Boundary terms in a cluster bound for the t–J model on the face-centred cubic lattice at n = 3/4

Spin-½ electrons move on an infinite three-dimensional lattice, and the operators c are projected so that no site is doubly occupied. The bond vectors, in the lattice basis, are (1,0,0), (0,1,0), (0,0,1), (1,0,−1), (1,−1,0), (0,1,−1). Each site has twelve bonds.

  H = Σ_bonds [−t T_ij + J(S_i·S_j − (1/4) n_i n_j)],

with T_ij = Σ_σ (c†_iσ c_jσ + h.c.), n_i = n_i↑ + n_i↓ and S_i the spin at i. Here t = 1 and J = 0.3. There are n = 3/4 electrons per site, and e is the ground-state energy per site.

Take the cluster 002 003 011 012 101 102 110 111, with sites numbered 1 to 8 in that order. Sites are named by position, so 100 is the site at (1,0,0). Which equalities between the means of equivalent operators raise its lower bound on e most, starting from equal weights?

Bounds are rounded outwards (lower ones down, upper ones up). Gaps and percentages come from the printed numbers.

Averaging a ground state over the lattice's symmetries keeps its energy and gives equivalent terms equal means. So if a cluster operator h has the same total coefficient, for each type of term, as one cell of H − μ Σ n_i, then e − 0.75μ = ⟨h⟩, which is at least the lowest level λ of h over all sectors of particle number and Sᶻ. Each bound has its own best μ, and a cluster's means refer to a mixture of the lowest states of h with the right density. The cluster has the bonds 12 13 14 15 16 24 26 34 35 37 38 46 48 56 57 58 68 78. Equal weights give
  h = −(1/3)(T_12 + T_13 + T_14 + T_15 + T_16 + T_24 + T_26 + T_34 + T_35 + T_37 + T_38 + T_46 + T_48 + T_56 + T_57 + T_58 + T_68 + T_78) + 0.1(S_1·S_2 + S_1·S_3 + S_1·S_4 + S_1·S_5 + S_1·S_6 + S_2·S_4 + S_2·S_6 + S_3·S_4 + S_3·S_5 + S_3·S_7 + S_3·S_8 + S_4·S_6 + S_4·S_8 + S_5·S_6 + S_5·S_7 + S_5·S_8 + S_6·S_8 + S_7·S_8) − 0.025(n_1 n_2 + n_1 n_3 + n_1 n_4 + n_1 n_5 + n_1 n_6 + n_2 n_4 + n_2 n_6 + n_3 n_4 + n_3 n_5 + n_3 n_7 + n_3 n_8 + n_4 n_6 + n_4 n_8 + n_5 n_6 + n_5 n_7 + n_5 n_8 + n_6 n_8 + n_7 n_8) − μ[0.125(n_1 + n_2 + n_3 + n_4 + n_5 + n_6 + n_7 + n_8)],
and e ≥ −2.2749 at μ ≈ 3.83. The largest sector has 560 states. Some of the means that should agree are (uncertified)
  T_12 0.357, T_13 0.304, T_14 0.234;
  S_1·S_2 −0.154, S_1·S_3 −0.135, S_1·S_4 −0.118;
  n_1 n_2 0.543, n_1 n_3 0.522, n_1 n_4 0.540.

Upper bounds come from trial states. Uncorrelated sites, filled at random, have energy −81/320. A Fermi sea with one fixed spin direction on each site (hardly any net spin) gives e ≤ −0.9931. Separate rods holding 13/24 of the bonds, in matrix-product states of bond dimension 120, give e ≤ −1.1722. A gap is the distance from a lower bound to −1.1722, relative to the energy −81/320 + 1.1722 ≈ 0.9191 gained over the uncorrelated sites.

If operators F and G are equivalent in the lattice, a multiple of F − G may be added to h, and the best one forces ⟨F⟩ = ⟨G⟩. Below, operators are averaged over the permutations generated by (3 5)(4 6) and (1 3)(2 7)(4 5)(6 8). We write S_ij = ½ c†_i σ c_j + h.c. (σ being the Pauli matrices). For the five types of operator whose means disagree most, among simple ones on up to three orbitals, imposing just the most violated relation gives
  T_12 − T_14, with mean 0.123: e ≥ −2.2353;
  n_1 T_24 − n_1 T_46, with mean 0.123: e ≥ −2.2291;
  S_1·S_46 − S_2·S_14, with mean 0.102: e ≥ −2.2313;
  n_1 T_37 − n_2 T_13, with mean 0.051: e ≥ −2.2692;
  n_1 S_3·S_5 − n_1 S_2·S_4, with mean 0.046: e ≥ −2.2523.
Each step below makes such trials and keeps the best, reoptimizing all coefficients. An arrow is a translation, and ~ another symmetry.
step | F | G | their sites | ⟨F⟩, ⟨G⟩ before | both after | lower bound | its rise as a share of the starting gap
1 | n_1 T_24 | n_1 T_46 | 002 003 012 ~ 002 012 102 | 0.281, 0.158 | 0.216 | −2.2291 | 4.2%
2 | n_1 n_2 n_4 | n_1 n_3 n_4 | 002 003 012 ~ 002 011 012 | 0.393, 0.316 | 0.361 | −2.2082 | 1.9%
3 | S_1·S_35 | S_1·S_34 | 002 011 101 ~ 002 011 012 | −0.080, −0.122 | −0.114 | −2.1936 | 1.3%
4 | n_1 T_37 | n_2 T_13 | 002 011 110 ~ 003 002 011 | 0.253, 0.216 | 0.238 | −2.1868 | 0.6%
5 | n_1 n_2 n_4 | n_1 n_4 n_6 | 002 003 012 ~ 002 012 102 | 0.351, 0.326 | 0.355 | −2.1805 | 0.6%
6 | S_2·S_14 | S_1·S_35 | 003 002 012 ~ 002 011 101 | −0.083, −0.124 | −0.098 | −2.1744 | 0.6%
7 | S_1·S_4 | S_1·S_2 | 002 012 ~ 002 003 | −0.090, −0.143 | −0.119 | −2.1668 | 0.7%
8 | n_2 | n_1 | 003 → 002 | 0.764, 0.745 | 0.750 | −2.1617 | 0.5%
9 | n_1 S_3·S_4 | n_1 S_2·S_4 | 002 011 012 ~ 002 003 012 | −0.052, −0.070 | −0.065 | −2.1572 | 0.4%
10 | T_12 | T_13 | 002 003 ~ 002 011 | 0.296, 0.267 | 0.289 | −2.1522 | 0.5%
11 | n_1 T_34 | n_2 T_14 | 002 011 012 ~ 003 002 012 | 0.231, 0.220 | 0.228 | −2.1475 | 0.4%
12 | n_1 T_35 | n_1 T_46 | 002 011 101 ~ 002 012 102 | 0.230, 0.223 | 0.225 | −2.1446 | 0.3%
13 | n_2 S_1·S_3 | n_1 S_3·S_7 | 003 002 011 ~ 002 011 110 | −0.073, −0.082 | −0.082 | −2.1418 | 0.3%
14 | S_1·S_24 | S_1·S_34 | 002 003 012 ~ 002 011 012 | −0.092, −0.101 | −0.097 | −2.1391 | 0.2%
15 | n_2 S_1·S_4 | n_1 S_4·S_6 | 003 002 012 ~ 002 012 102 | −0.050, −0.056 | −0.051 | −2.1363 | 0.3%

Steps 1, 2, 3, 4, 5, 6, 9, 11, 12, 13, 14 and 15 bring in operators that h did not contain. Rounded to three decimals, the final certificate, at μ = 3.919, adds to h
  −0.501(n_1 T_24 − n_1 T_46) − 1.078(n_1 n_2 n_4 − n_1 n_3 n_4) + 0.342(S_1·S_35 − S_1·S_34) + 0.539(n_1 T_37 − n_2 T_13) + 0.225(n_1 n_2 n_4 − n_1 n_4 n_6) + 0.826(S_2·S_14 − S_1·S_35) − 0.044(S_1·S_4 − S_1·S_2) + 1.879(n_2 − n_1) + 0.155(n_1 S_3·S_4 − n_1 S_2·S_4) + 1.269(T_12 − T_13) + 1.082(n_1 T_34 − n_2 T_14) + 0.865(n_1 T_35 − n_1 T_46) + 0.875(n_2 S_1·S_3 − n_1 S_3·S_7) + 1.171(S_1·S_24 − S_1·S_34) + 0.933(n_2 S_1·S_4 − n_1 S_4·S_6).
With 0, 1, 2, … electrons the lowest levels are about 0.00, −2.57, −4.31, −4.58, −5.028, −5.076, −5.076, −5.075, −5.068. The proved minimum gives e ≥ −5.0756 + 3.919 × 0.75 ≥ −2.1364. A separate certificate, not shown, has less rounded coefficients, and its own minimum over all particle numbers gives −2.1363.

Optimizing the weights of H's terms imposes 7 relations and gives −2.1953. Whole families add to that:
family | more relations | lower bound | share of that gap closed
+ S_k·S_ij | 6 | −2.1446 | 5.0%
+ n_k S_i·S_j | 6 | −2.1555 | 3.9%
+ n_k T_ij | 6 | −2.1666 | 2.8%
+ the families on up to three orbitals together | 20 | −2.1265 | 6.7%
The single families' largest mismatches at the optimized weights are S_1·S_46 −0.088 against S_1·S_34 −0.135; n_1 S_3·S_5 −0.059 against n_1 S_4·S_6 −0.081; n_1 T_35 0.245 against n_1 T_46 0.228.
The family n_k n_i n_j, with two relations, gains next to nothing alone and has no row. The last row took 2 s from a warm start, and the 15 chosen relations reach 93% of its gain over their starting point.

The gap 0.9543 of the best bound splits among the terms of H by the difference of their uncertified means:
term | coefficient per site | mean in the bound | in the best trial state | part of the gap
T_ij | −6 | 0.28450 | 0.13866 | 0.875
S_i·S_j | 1.8 | −0.09836 | −0.05090 | 0.085
n_i n_j | −0.45 | 0.53863 | 0.55266 | −0.006

Result: −2.1265 ≤ e ≤ −1.1722, a gap of 104%. The lower bound comes from adding the families on up to three orbitals together, by a separate certificate that is not shown. The best mean-field energy found, −0.9931, is too high by 0.1791 to 1.1334.